A sum of squares for the XY model in a field on a square

Each site has a spin ½ with Pauli matrices X, Y, Z, and a string is a product of these. Enclose the lowest eigenvalue E₀ of
  (a) H = −4X₁X₂ − 4X₁X₄ − 4X₂X₃ − 4X₃X₄ − Y₁Y₂ − Y₁Y₄ − Y₂Y₃ − Y₃Y₄ − 4X₁ − 4X₂ − 4X₃ − 4X₄
  (b) H = −X₁X₂ − X₁X₄ − X₂X₃ − X₃X₄ − 4Y₁Y₂ − 4Y₁Y₄ − 4Y₂Y₃ − 4Y₃Y₄ − 4Z₁ − 4Z₂ − 4Z₃ − 4Z₄
  (c) H = 2X₁X₂ + 4X₁X₄ + 2X₂X₃ + 4X₃X₄ + Y₁Y₂ + 3Y₁Y₄ + Y₂Y₃ + 3Y₃Y₄ − 2Z₁ − 2Z₂ − 2Z₃ − Z₄

Bounds are rounded outwards (lower ones down, upper ones up). Unless stated otherwise, percentages come from the rounded numbers as printed.

(a) Giving each term its own lowest eigenvalue, E₀ ≥ −36. The aim is to write the energy as a constant plus squares A†A, whose means cannot be negative. H is unchanged by the site permutations (1 2 3 4) and (1 3). Average the ground state over the group that these generate, and write ≃ between operators that then have equal means. Then H ≃ −16X₁X₂ − 4Y₁Y₂ − 16X₁. In A†A, two strings with real coefficients leave a cross term only if they commute, and a relative factor i reverses that. Take
  A₁ = 10X₁X₂ − 6X₁ + Z₁Z₂ − 4X₁X₃
    A₁² = 153 − 120X₂ − 20Y₁Y₂ − 80X₂X₃ + 48X₃ ≃ 153 − 72X₁ − 20Y₁Y₂ − 80X₁X₂
Let W = A₁², and compare it with the energy term by term:
operator | coefficient in W | in 5H
X₁X₂ | −80 | −80
Y₁Y₂ | −20 | −20
X₁ | −72 | −80
1 | 153 | 0
So 5H ≃ W − 153 − 8X₁. As ⟨W⟩ ≥ 0 and no string's mean exceeds 1 in size, E₀ ≥ (−153 − 8)/5 = −161/5 = −32.2.

For an upper bound, take the state with X₁ = X₂ = X₃ = X₄ = 1. Only products of the fixed strings have nonzero means, so ⟨X₁X₂⟩ = ⟨X₁X₄⟩ = ⟨X₂X₃⟩ = ⟨X₃X₄⟩ = 1, ⟨Y₁Y₂⟩ = ⟨Y₁Y₄⟩ = ⟨Y₂Y₃⟩ = ⟨Y₃Y₄⟩ = 0. This gives ⟨H⟩ = −4 − 4 − 4 − 4 − 4 − 4 − 4 − 4 = −32.

Hence −32.2 ≤ E₀ ≤ −32, a gap of 0.63% of the trial energy's depth below the spectrum's mean (at 0). Numerically (uncertified) E₀ ≈ −32.1256, so the upper bound has 63% of the slack.

(b) Term by term, E₀ ≥ −36. Average as before. Then H ≃ −4X₁X₂ − 16Y₁Y₂ − 16Z₁. Take
  A₁ = 2 − 2Y₂Y₃ − Z₂ + iY₂X₃
    A₁†A₁ = 10 − 8Y₂Y₃ − 4Z₂ − 4Z₃ − 2X₂X₃ ≃ 10 − 8Y₁Y₂ − 8Z₁ − 2X₁X₂
Let W = 2A₁†A₁:
operator | in W | in H
X₁X₂ | 2·(−2) = −4 | −4
Y₁Y₂ | 2·(−8) = −16 | −16
Z₁ | 2·(−8) = −16 | −16
1 | 2·10 = 20 | 0
So H ≃ W − 20. As ⟨W⟩ ≥ 0, E₀ ≥ −20.

For an upper bound, take these blocks side by side (unnormalized, with Z = 1 on ↑):
  5|↑⟩ + 3i|↓⟩ on site 1, with ⟨X₁⟩ = 0, ⟨Y₁⟩ = 15/17, ⟨Z₁⟩ = 8/17
  5|↑⟩ + 3i|↓⟩ on site 2, with ⟨X₂⟩ = 0, ⟨Y₂⟩ = 15/17, ⟨Z₂⟩ = 8/17
  5|↑⟩ + 3i|↓⟩ on site 3, with ⟨X₃⟩ = 0, ⟨Y₃⟩ = 15/17, ⟨Z₃⟩ = 8/17
  5|↑⟩ + 3i|↓⟩ on site 4, with ⟨X₄⟩ = 0, ⟨Y₄⟩ = 15/17, ⟨Z₄⟩ = 8/17
A term's mean is the product of its parts' means in the blocks. This gives ⟨H⟩ = −4·(15/17)·(15/17) − 4·(15/17)·(15/17) − 4·(15/17)·(15/17) − 4·(15/17)·(15/17) − 4·(8/17) − 4·(8/17) − 4·(8/17) − 4·(8/17) = −5776/289 ≤ −19.9861.

Hence −20 ≤ E₀ ≤ −19.9861, a gap of 0.070% of the trial energy's depth below the spectrum's mean (at 0). Numerically E₀ ≈ −20.0000, so the upper bound has all of the slack.

(c) Term by term, E₀ ≥ −27. H is unchanged by the site permutation (1 3). Average the ground state over the group that this generates, and write ≃ between operators that then have equal means. Then H ≃ 4X₁X₂ + 8X₁X₄ + 2Y₁Y₂ + 6Y₁Y₄ − 4Z₁ − 2Z₂ − Z₄. Take
  A₁ = 8 + 5X₁X₄ + 5Y₁Y₂ − 10Z₁ − 8iY₁X₂ + 4iX₁Y₄
    A₁†A₁ = 294 + 80X₁X₄ + 80Y₁Y₂ − 160Z₁ + 80Z₁X₂X₄ − 40Z₄ − 80Z₂ + 40Z₁Y₂Y₄ + 160X₁X₂ + 80Y₁Y₄
  A₂ = 8Z₄ − 4iY₃X₄ + 6iX₁Y₄ + iY₂Z₃X₄ − 2iZ₁X₂Y₄
    A₂†A₂ = 121 + 64Y₃Y₄ + 96X₁X₄ − 16Y₂Z₃Y₄ − 32Z₁X₂X₄ − 4Z₁Z₂Z₃Z₄ ≃ 121 + 64Y₁Y₄ + 96X₁X₄ − 16Z₁Y₂Y₄ − 32Z₁X₂X₄ − 4Z₁Z₂Z₃Z₄
Let W = 2A₁†A₁ + 5A₂†A₂:
operator | in W | in 80H
X₁X₂ | 2·160 = 320 | 320
X₁X₄ | 2·80 + 5·96 = 640 | 640
Y₁Y₂ | 2·80 = 160 | 160
Y₁Y₄ | 2·80 + 5·64 = 480 | 480
Z₁ | 2·(−160) = −320 | −320
Z₂ | 2·(−80) = −160 | −160
Z₄ | 2·(−40) = −80 | −80
Z₁X₂X₄ | 2·80 + 5·(−32) = 0 | 0
Z₁Y₂Y₄ | 2·40 + 5·(−16) = 0 | 0
Z₁Z₂Z₃Z₄ | 5·(−4) = −20 | 0
1 | 2·294 + 5·121 = 1193 | 0
So 80H ≃ W − 1193 + 20Z₁Z₂Z₃Z₄. Thus E₀ ≥ (−1193 − 20)/80 = −15.1625.

For an upper bound, start from the state with Z₂ = Z₃ = 1, X₁X₄ = Y₁Y₄ = −1. With c = cos θ and s = sin θ, U = exp(iθG/2) has U†PU = cP + i·sPG if P anticommutes with G. Apply U in turn for
  G = Y₃X₄, c₁ = 4/5, s₁ = 3/5
  G = X₁Y₃Z₄, c₂ = 4/5, s₂ = −3/5
  G = X₁Y₂, c₃ = 15/17, s₃ = 8/17
  G = Z₁Y₂X₄, c₄ = 24/25, s₄ = −7/25
Only products of the fixed strings have nonzero means in the starting state, so ⟨X₁X₂⟩ = −s₃ = −8/17, ⟨X₁X₄⟩ = −c₂c₄ − s₁s₂s₃s₄ = −8664/10625, ⟨X₂X₃⟩ = −s₁c₂s₃c₄ − s₂s₄ = −4089/10625, ⟨X₃X₄⟩ = −s₁ = −3/5, ⟨Y₁Y₂⟩ = −s₁s₂s₃c₄ + c₂s₄ = −652/10625, ⟨Y₁Y₄⟩ = −c₁c₃ = −12/17, ⟨Y₂Y₃⟩ = 0, ⟨Y₃Y₄⟩ = s₂c₄ − s₁c₂s₃s₄ = −5448/10625, ⟨Z₁⟩ = −s₁s₂c₃ = 27/85, ⟨Z₂⟩ = c₃c₄ = 72/85, ⟨Z₃⟩ = c₁c₂ = 16/25, ⟨Z₄⟩ = −c₁s₃s₄ = 224/2125. This gives ⟨H⟩ = 2·(−8/17) + 4·(−8664/10625) + 2·(−4089/10625) + 4·(−3/5) − 652/10625 + 3·(−12/17) + 3·(−5448/10625) − 2·(27/85) − 2·(72/85) − 2·(16/25) − 224/2125 = −6292/425 ≤ −14.8047.

Hence −15.1625 ≤ E₀ ≤ −14.8047, a gap of 2.4% of the trial energy's depth below the spectrum's mean (at 0). Numerically E₀ ≈ −15.1062, so the upper bound has 84% of the slack. Of the unrounded lower bound's slack in the ground state, in shares rounded to add up, the squares in turn hold 48%, 52%, and the leftover terms 0%.